The quantum defect of the 1s ns series around a charge 3 with an inner particle of mass 4 and charge −2

In atomic units and in the continuum, with a fixed centre, H = p₁²/8 + p₂²/2 − 6/r₁ − 3/r₂ + 2/r₁₂. Write its levels with L = 0 and even parity as −72 + εₙ, for n = 1, 2, …, and bound εₙ.

Final and intermediate bounds are rounded outwards (lower ones down, upper ones up), with their coefficients rounded in the safe direction. Gaps come from the printed bounds.

1. Projection. Let P put particle 1 in e^(−24r), at −72. States orthogonal to P lie above −18 − 9/2 = −45/2 even without repulsion. As ⟨r₁²⟩ = 1/192 ≤ 0.0722², Pr₁₂P ≤ √(r² + 0.0722²)P, with r = r₂. By Cauchy–Schwarz 1/r₁₂ ≥ P(Pr₁₂P)⁻¹P, so the εₙ lie above the s levels of V = −3/r + 2/√(r² + 0.0722²).

2. Tangents. With y = r/0.0722, the repulsion is 0.1444f(y)/r², where f = y²/√(1 + y²). Its slope y(y² + 2)/(1 + y²)^(3/2) rises until y = √2 and then stays above 1, so f lies above its tangents of slope at most 1, whose coefficients are rounded down here. Each gives a Coulomb potential with a 1/r² term, which is solved by lowering ℓ and n by some δ. The rows include the best of six tangents tried.
At y = 8/15, the line 0.836y − 0.196 gives V ≥ −1.328/r − 0.0284/r², δ = 0.5 − √(0.5² − 0.0568) ≤ 0.0605 and ε₁ ≥ −1.328²/(2·0.9395²) ≥ −1.000.
At y = 3/4, the line 0.984y − 0.288 gives V ≥ −1.032/r − 0.0416/r², δ = 0.5 − √(0.5² − 0.0832) ≤ 0.0916 and ε₁ ≥ −1.032²/(2·0.9084²) ≥ −0.646.
At y² = (√5 − 1)/2, the line y − 0.301 gives V ≥ −1/r − 0.0435/r², δ = 0.5 − √(0.5² − 0.087) ≤ 0.0963 and ε₁ ≥ −1²/(2·0.9037²) ≥ −0.613.

3. Trial states. The cloud of e^(−24r) has the potential 1/r − (24 + 1/r)e^(−48r) < 1/r. So outer orbitals of charge 1 give εₙ ≤ −1/(2n²), by min–max. For e^(−r) the exponential term takes off a further 2·(1/25)³·(24 + 25) ≥ 0.0062, so ε₁ ≤ −1/2 − 0.0062 ≤ −0.506.

Result: −0.613 ≤ ε₁ ≤ −0.506. Relative to the fully screened binding energy, 1/2, the gaps are 98.8% (slope 0.836), 28.0% (slope 0.984) and 21.4% (slope 1). Higher up, with the best of these lines each time:
−0.138 ≤ −1²/(2·1.9037²) ≤ ε₂ ≤ −1/8 = −0.125
−0.0594 ≤ −1²/(2·2.9037²) ≤ ε₃ ≤ −1/18 ≤ −0.0555
−0.02080 ≤ −1²/(2·4.9037²) ≤ ε₅ ≤ −1/50 = −0.02
−0.001263 ≤ −1²/(2·19.9037²) ≤ ε₂₀ ≤ −1/800 = −0.00125
Every member's quantum defect lies between 0 and 0.0963.